A particle in a polyiamond of 28 triangles

·· ▼A ▲B ▼C ▲D ·· ·· ·· ··
·· ▲E ▼F ▲G ▼H ▲I ·· ▲J ▼K
▲L ▼M ▲N ▼O ▲P ▼Q ▲R ▼S ▲T
▼U ▲V ▼W ·· ▼X ·· ▼Y ▲Z ··
·· ·· ·· ·· ·· ·· ▲a ▼b ··

These equilateral triangles of side 1 are joined along their common edges. Bound the lowest eigenvalue λ₁ of the continuum −∇² with hard walls. Then enclose the next levels.

Bounds are rounded outwards (lower ones down, upper ones up), and the tabulated levels μ are rounded down. Gaps and ratios come from the printed bounds.

The area is 7√3, so Faber–Krahn gives λ₁ ≥ 1.498. Along the three lattice directions, chord lengths ℓ are at most (5, 4, 4) in O; (5, 5, 3) in R; (5, 4, 3) in H. Each chord costs at least π²/ℓ², |∇ψ|² is 2/3 of the three squared derivatives' sum, and no triangle, listed or not, has a smaller Σ1/ℓ² than the first, so λ₁ ≥ (2π²/3)(1/25 + 1/16 + 1/16) ≥ 1.085.

Crouzeix–Raviart functions are linear on each triangle and match only at edge midpoints. Their lowest level μ obeys μu = 16u − 4s, where s sums u over the other edges of an edge's two triangles. By Collatz–Wielandt, the largest s/u for any positive u on the 31 inner edges bounds μ from below:

edge | u | s | s/u ≤
AB | 26 | 31 + 57 = 88 | 3.385
BC | 31 | 26 + 57 + 23 = 106 | 3.420
BF | 57 | 26 + 31 + 54 + 85 = 196 | 3.439
CD | 23 | 31 + 46 = 77 | 3.348
DH | 46 | 23 + 82 + 52 = 157 | 3.414
EF | 54 | 57 + 44 + 85 = 186 | 3.445
EM | 44 | 54 + 35 + 62 = 151 | 3.432
FG | 85 | 57 + 54 + 82 + 99 = 292 | 3.436
GH | 82 | 46 + 85 + 99 + 52 = 282 | 3.440
GO | 99 | 85 + 82 + 86 + 87 = 340 | 3.435
HI | 52 | 46 + 82 + 50 = 178 | 3.424
IQ | 50 | 52 + 68 + 52 = 172 | 3.440
JK | 5 | 15 | 3.000
JS | 15 | 5 + 32 + 14 = 51 | 3.400
LM | 35 | 44 + 13 + 62 = 119 | 3.400
LU | 13 | 35 + 9 = 44 | 3.385
MN | 62 | 44 + 35 + 86 + 48 = 213 | 3.436
NO | 86 | 99 + 62 + 48 + 87 = 296 | 3.442
NW | 48 | 62 + 86 + 17 = 165 | 3.438
OP | 87 | 99 + 86 + 68 + 45 = 298 | 3.426
PQ | 68 | 50 + 87 + 45 + 52 = 234 | 3.442
PX | 45 | 87 + 68 = 155 | 3.445
QR | 52 | 50 + 68 + 32 + 27 = 177 | 3.404
RS | 32 | 15 + 52 + 27 + 14 = 108 | 3.375
RY | 27 | 52 + 32 + 9 = 93 | 3.445
ST | 14 | 15 + 32 = 47 | 3.358
UV | 9 | 13 + 17 = 30 | 3.334
VW | 17 | 48 + 9 = 57 | 3.353
YZ | 9 | 27 + 3 = 30 | 3.334
Zb | 3 | 9 + 1 = 10 | 3.334
ab | 1 | 3 | 3.000

So μ ≥ 16 − 4×31/9 = 20/9, from EF, PX and RY. Liu's bound 1/λ₁ ≤ 1/μ + (0.1893h)² allows for what such functions miss on triangles of side h. With h = 1 it gives λ₁ ≥ 2.058. From above, take a continuous piecewise linear ψ with these values on the lattice with h = 1/2, where dots lie on the wall:

     ·   ·   ·   ·   ·
       ·   4   7   7   ·
         ·  12  15  10   ·       ·   ·   ·
       ·  12  19  18  11   ·   ·   0   ·
     ·  10  18  20  16   8   ·   0   ·
   ·   7  13  15  13   9   4   1   0   ·
 ·   4   8   8   ·   4   ·   1   ·   ·   ·
   ·   3   4   ·   ·   ·   ·   0   ·
     ·   ·   ·       ·       ·   0   ·
                           ·   0   ·
                         ·   ·   ·

With Σψ² = 3573 and Σψψ′ = 8833 over neighbouring pairs, λ₁ ≤ 32(10719 − 8833)/(10719 + 8833) ≤ 3.087. On finer meshes, the same two methods give:

h | edges | μ | lower | upper | gap/upper | time
1/2 | 146 | 2.592 | 2.533 | 3.078 | 18% | 10 ms
1/4 | 628 | 2.7118 | 2.695 | 2.887 | 6.7% | 20 ms
1/8 | 2600 | 2.7578 | 2.753 | 2.826 | 2.6% | 60 ms
1/16 | 10576 | 2.7761 | 2.775 | 2.804 | 1.0% | 0.8 s (also bounding λ₂ to λ₉)

The finest mesh also proves λ₂ ≥ ρ = 5.55. For a normalized trial state u of energy Λ < ρ and a field σ with div σ = −Λu, let η² = ∫|σ − ∇u|². Lehmann–Goerisch gives 1/λ₁ ≤ 1/Λ + ρη²/(Λ²(ρ − Λ)).

degree | triangles | η² | lower | upper Λ | gap/upper | time
2 | 112 | 0.050 | 2.726 | 2.825 | 3.5% | 10 ms
4 | 112 | 0.013 | 2.771 | 2.797 | 0.93% | 20 ms
2 | 268, graded | 0.0074 | 2.780 | 2.7956 | 0.56% | 20 ms
4 | 424, graded | 6.1×10⁻⁵ | 2.78888 | 2.78901 | 0.0047% | 50 ms

With λ₆ ≥ 12.2 and five trial states of degree 4, the matrix form of the same bound gives:

level | Liu, h = 1/16 | lower | upper | upper over λ₁'s
2 | 5.557 | 5.57373 | 5.57393 | 2.00
3 | 6.364 | 6.4233 | 6.4245 | 2.30
4 | 8.637 | 8.7295 | 8.7326 | 3.13
5 | 9.657 | 9.68787 | 9.68849 | 3.47